Sums of squares for the gap of a 5-state chain with a matrix-product ground state

On an infinite chain with the states |0⟩, |1⟩, |2⟩, |3⟩, |4⟩, Ω has amplitudes ⋯A(s₁)A(s₂)⋯, where
A(0) = [[1,0,0], [0,0,0], [0,0,0]]
A(1) = [[0,0,0], [1,0,0], [0,1,0]]
A(2) = [[0,0,0], [0,0,2], [1,0,0]]
A(3) = [[0,0,0], [0,1,0], [0,0,1]]
A(4) = [[0,2,0], [0,0,0], [1,0,0]]
In H = Σhᵢ, each h projects 2 adjacent sites on the kernel of their density matrix in Ω. Bound the bulk gap Δ.

All bounds are rounded outwards (lower ones down, upper ones up). The percentage width comes from the printed bounds.

The entries of A(s₁)A(s₂) give the 2-site states that occur in Ω:
(1,1): |00⟩ + 2|41⟩
(1,2): 2|04⟩ + 2|43⟩
(1,3): 4|42⟩
(2,1): |10⟩ + 2|22⟩ + 2|24⟩ + |31⟩
(2,2): 2|14⟩ + 2|21⟩ + |33⟩
(2,3): 2|23⟩ + 2|32⟩
(3,1): |11⟩ + |20⟩ + |32⟩ + |34⟩ + |40⟩
(3,2): |13⟩ + 2|24⟩ + |31⟩ + 2|44⟩
(3,3): 2|12⟩ + |33⟩
They span 9 of 25 dimensions. Products of length 2 span all 3×3 matrices and 3 sites have exactly 9 zero-energy states. So on any longer stretch those differ only by their end indices, and Ω is the infinite chain's only one. The range of h, split into the parts P that it does not mix, is the orthogonal complement, spanned by these orthogonal vectors (squared norms in brackets):
P₁: φ₁ = |01⟩ (1); φ₂ = |02⟩ (1); φ₃ = |03⟩ (1); φ₄ = |30⟩ (1)
P₂: φ₅ = 2|00⟩ − |41⟩ (5)
P₃: φ₆ = |04⟩ − |43⟩ (2)
P₄: φ₇ = |10⟩ + |13⟩ − |31⟩ (3); φ₈ = |22⟩ − |24⟩ + |44⟩ (3); φ₉ = 2|10⟩ − 2|13⟩ − |22⟩ + |44⟩ (10); φ₁₀ = 2|10⟩ + 2|13⟩ − |22⟩ − 2|24⟩ + 4|31⟩ − |44⟩ (30)
P₅: φ₁₁ = |11⟩ − |20⟩ (2); φ₁₂ = |34⟩ − |40⟩ (2); φ₁₃ = |11⟩ + |20⟩ − |34⟩ − |40⟩ (4); φ₁₄ = |11⟩ + |20⟩ + 4|23⟩ − 4|32⟩ + |34⟩ + |40⟩ (36)
P₆: φ₁₅ = |14⟩ − |21⟩ (2); φ₁₆ = 2|12⟩ + |14⟩ + |21⟩ − 4|33⟩ (22)

The transfer map E(X) = ΣA(s)XA(s)ᵀ is [[1,4,0], [1,1,4], [2,1,1]] on X₁₁,X₂₂,X₃₃ and [[0,0,0], [1,1,2], [2,0,0]] on X₁₂,X₂₃,X₃₁ (likewise transposed). From x⁴(x − 1)²(x − 5)(x² + 2x + 5) = 0 its top eigenvalue is λ = 5, with left eigenvector L = diag(3, 4, 4) and right R = diag(4, 4, 3). The next in modulus is 2.236e^(±0.65πi), so the correlation length is 1.24.

Upper bound. Superpose, with phases zˣ = e^(ikx), the states in which site x has B in place of A, where B(0) = e₁₂ + e₃₁, B(1) = 2e₃₃, B(2) = e₃₂, B(3) = e₂₃, B(4) = 4e₁₃ + 2e₃₂ in matrix units eᵢⱼ. A term of H feels only the copies with B under it, and each φ contributes:
φ | N = ⟨φ|BA + zAB⟩ | tr(N†LNR)/‖φ‖²
φ₁ | e₁₁ | 12
φ₂ | 2e₁₃ | 36
φ₃ | e₁₂ | 12
φ₄ | ze₃₁ | 16
φ₅ | (−4+2z)e₁₂ | 48 − (192/5) cos k
φ₆ | (−4+2z)e₁₃ | 90 − 72 cos k
φ₇ | (−1+z)e₂₂ + (2−z)e₃₃ | 92/3 − (80/3) cos k
φ₈ | 4e₁₁ − 2ze₂₂ + 2e₃₃ | 304/3
φ₉ | 4e₁₁ + (−6+2z)e₃₃ | 336/5 − (144/5) cos k
φ₁₀ | −4e₁₁ + (4−8z)e₂₂ + (2−2z)e₃₃ | 784/15 − (112/3) cos k
φ₁₁ | −2ze₂₁ + (2−z)e₃₂ | 72 − 32 cos k
φ₁₂ | e₂₁ + ze₃₂ | 16
φ₁₃ | (−1+2z)e₂₁ + (2−2z)e₃₂ | 52 − 48 cos k
φ₁₄ | (−3+2z)e₂₁ + 6e₃₂ | 196/9 − (16/3) cos k
φ₁₅ | e₃₁ | 8
φ₁₆ | (−4+4z)e₂₃ + 7e₃₁ | 584/11 − (192/11) cos k
The sum 688.3 − (50488/165) cos k, over λ²tr(LR) = 1000, is the energy per site: 0.3823 at k = 0. Copies 0,1,2,3 sites apart overlap by 39/25, 27/250, 387/1250, 387/6250, and the Fourier sum of all overlaps is the squared norm per site, 51/20. So Δ ≤ 0.150. The single mode Σₓe^(ikx)(Oₓ − ⟨O⟩)Ω with O = |2⟩⟨3| and k = 0 gives 328/715. Optimizing B on 1, 2, 3 sites (36, 180, 900 parameters, 8 s) gives Δ ≤ 0.134, 0.106, 0.103 at k = 0.

Lower bounds. Let εₘ be the least nonzero level of m consecutive terms with open ends. Terms more than 1 apart commute, so their products are ≥ 0, and ‖h‖ ≤ 1. Squaring the block and adding its translates, as Knabe did, then gives Δ ≥ (mεₘ − 1)/(m − 1), which no length below makes positive. More flexibly, a semidefinite program makes Σᵢⱼhᵢhⱼ/(m − |i − j|) − γΣhᵢ/m + Y⊗1 − 1⊗Y ≥ 0 on the block, where Y acts on the excited states of m − 1 terms, within each class of strings that they connect. Over all translates Y cancels and only distant products are missing, so H² ≥ γH and Δ ≥ γ.
m | largest matrix | εₘ ≥ | unknowns in Y | γ | seconds
2 | 41 | 0.0832 | 29 | fails (≈ −0.55) | 0.06
3 | 208 | 0.0726 | 1657 | 0.0374 | 4

What mattered at m = 3. Each version of that inequality is limited by a worst block state (uncertified), whose products at distance 0, 1, … add up to about the best γ, in units of its energy. With Y = 0 it has 27, 52, 21% of its energy on successive terms, whereas Y forces equal shares.
version | % of its energy in the leading parts of h | products by distance | γ
Y = 0 | P₄: 47, P₁: 17, P₂: 14, P₅: 8, the rest: 14 | 1.000, −1.402, 0.059 | none
no products beyond distance 1 | P₄: 37, P₅: 24, P₁: 15, P₆: 13, the rest: 11 | 1.000, −1.243 | none
full | P₄: 37, P₅: 22, P₁: 15, P₆: 12, the rest: 14 | 1.0000, −1.0554, 0.0928 | 0.0374
The best trial state puts 16, 10, 5, 37, 21, 11% of its energy in P₁, P₂, P₃, P₄, P₅, P₆.

So 0.0374 ≤ Δ ≤ 0.103, a width of 64% of the upper bound. A ring of 6 sites has gap 0.102 (uncertified).